Pairing of 12 active electrons in shells of a circular disc: quasi-spin bounds

Above eleven frozen levels, the model keeps four levels at ε = 0, 0.4, 2.3, 2.4 (in model units), with room for Ω = 2, 2, 2, 2 time-reversed pairs. All 12 electrons are paired (seniority 0). With p_j pairs in level j, and S₊ = Σ S_j₊ creating a pair in any state,
H = 0.8 p₂ + 4.6 p₃ + 4.8 p₄ − G S₊S₋, G = 1.5.
Bound the lowest energy E in this sector.

Bounds are rounded outwards (lower ones down, upper ones up), and the terms that go into them to the safe side. Gaps come from the printed numbers, unless stated otherwise.

The levels are quasi-spins 1, 1, 1, 1, with S_j₊S_j₋ = p_j(Ω_j − p_j + 1). The Fermi sea p = (2, 2, 2, 0) gives E ≤ 10.8 − 1.5·(2·1 + 2·1 + 2·1) = 1.8. The total quasi-spin is ≤ 4, so its Casimir gives S₊S₋ ≤ 6·3 = 18 and E ≥ 10.8 − 1.5·18 = −16.2. The state φ that attains 18 fills each level to 3/4, and has energy (3/4)·20.4 − 27 ≤ −11.70.

Hole pairs as bosons. The full levels have Σ 2ε_jΩ_j = 20.4, and S₊S₋ = S₋S₊ + 4. Since Ω_j − p_j ≥ S_j₋S_j₊/Ω_j, Cauchy–Schwarz shows that each of the 2 missing pairs takes away at most z, for any z > 4.8 with G Σ Ω_j/(z − 2ε_j) ≤ 1. At z = 14.928 that sum is 1.5·(2/14.928 + 2/14.128 + 2/10.328 + 2/10.128) < 1, so E ≥ 20.4 − 6 − 2·14.928 ≥ −15.46.

Schur complement. The state φ draws 6 of 8 places without replacement, so its energy variance is (6·2/7)·[89.68/8 − (20.4/8)²] ≤ 8.07. Orthogonal to φ the quasi-spin is ≤ 3, so S₊S₋ ≤ 5·2 and H ≥ 10.8 − 1.5·10 = −4.2. The lower root of (−11.7 − E)(−4.2 − E) = 8.07 gives E ≥ −12.655.

Barta. No off-diagonal element of H is positive, so E is at least the least local energy Hψ/ψ of any ψ > 0. With the amplitude Π x_j^p_j on each placement of the 6 pairs, Hψ/ψ = Σ 2ε_j p_j − G[6 + (Σ p_j/x_j)(Σ (Ω_j − p_j) x_j)]. For x = 1, 0.9464, 0.6919, 0.6785, the five lowest of the 10 fillings p and the highest are
(2, 2, 0, 2): 11.2 − 1.5·(6 + 7.061·1.3838) ≥ −12.457
(2, 2, 2, 0): 10.8 − 1.5·(6 + 7.0039·1.357) ≥ −12.457
(2, 2, 1, 1): 11 − 1.5·(6 + 7.03241·1.3704) ≥ −12.456
(0, 2, 2, 2): 20.4 − 1.5·(6 + 7.9516·2) ≥ −12.455
(2, 0, 2, 2): 18.8 − 1.5·(6 + 7.8383·1.8928) ≥ −12.455
(1, 2, 2, 1): 15.6 − 1.5·(6 + 7.477702·1.6785) ≥ −12.227
So E ≥ −12.457.

Two-level pieces. Write H as a sum of three pieces, each with one step of the spectrum and a share of G, so that E is at least the sum of their minima. With q pairs above level k, a piece is tridiagonal in q, for two quasi-spins that Perron–Frobenius makes maximal.
k | piece | quasi-spins | q | lowest ≥
1 | 0.8 q − 0.195 S₊S₋ | 1, 3 | 4 to 6 | −0.0193
2 | 3.8 q − 1.245 S₊S₋ | 2, 2 | 2 to 4 | −11.6219
3 | 0.2 q − 0.06 S₊S₋ | 3, 1 | 0 to 2 | −0.8104
Piece 1 has diagonal (0.47, 1.66, 3.63) and off-diagonal −0.195·(√20, √12). Shifted by 0.0193, its pivots are 0.489, 0.125, 3.3×10⁻⁵ > 0.
Piece 2 has diagonal (−4.85, −3.54, 2.75) and off-diagonal −1.245·(√24, √24). Shifted by 11.6219, its pivots are 6.77, 2.59, 0.00054 > 0.
Piece 3 has diagonal (−0.36, −0.52, −0.44) and off-diagonal −0.06·(√12, √20). Shifted by 0.8104, its pivots are 0.450, 0.194, 0.00019 > 0.
Summing all three, E ≥ −12.452.

The projected BCS state (S₁₊ + 0.94 S₂₊ + 0.69 S₃₊ + 0.67 S₄₊)⁶|0⟩/6! has a squared norm of about 2.56, the t⁶ coefficient of (1 + t)² (1 + 0.8836 t)² (1 + 0.4761 t)² (1 + 0.4489 t)². It has ⟨p⟩ ≈ 1.67, 1.63, 1.37, 1.34 and, from unrounded values, Σ 2ε_j⟨p_j⟩ ≤ 14.00661 and ⟨S₊S₋⟩ ≥ 17.577202, so E ≤ 14.00661 − 1.5·17.577202 ≤ −12.3591. Barta's least and greatest local energies Hψ/ψ for a converged ψ > 0 (10 components, 10 ms) give −12.3599 ≤ E ≤ −12.3598, with ⟨p⟩ ≈ 1.67, 1.63, 1.36, 1.34. That upper bound is a gain of 14.1598 on the sea, of which this projected state misses 0.0049%.

The column G = 1.5 gives the gap from each lower bound above to −12.3598, as a share of that gain. The other two use their own gains, and retuned, unrounded bounds.
method | G = 0.375 | G = 1.5 | G = 6 | time
Casimir | 109% | 27% | 6.4% | <1 ms
bosons | 40% | 22% | 5.4% | 70 ms
Schur | 72% | 2.1% | 0.025% | <1 ms
Barta | 5.0% | 0.69% | 0.041% | 10 ms
two-level pieces | 7.2% | 0.65% | 0.038% | 30 ms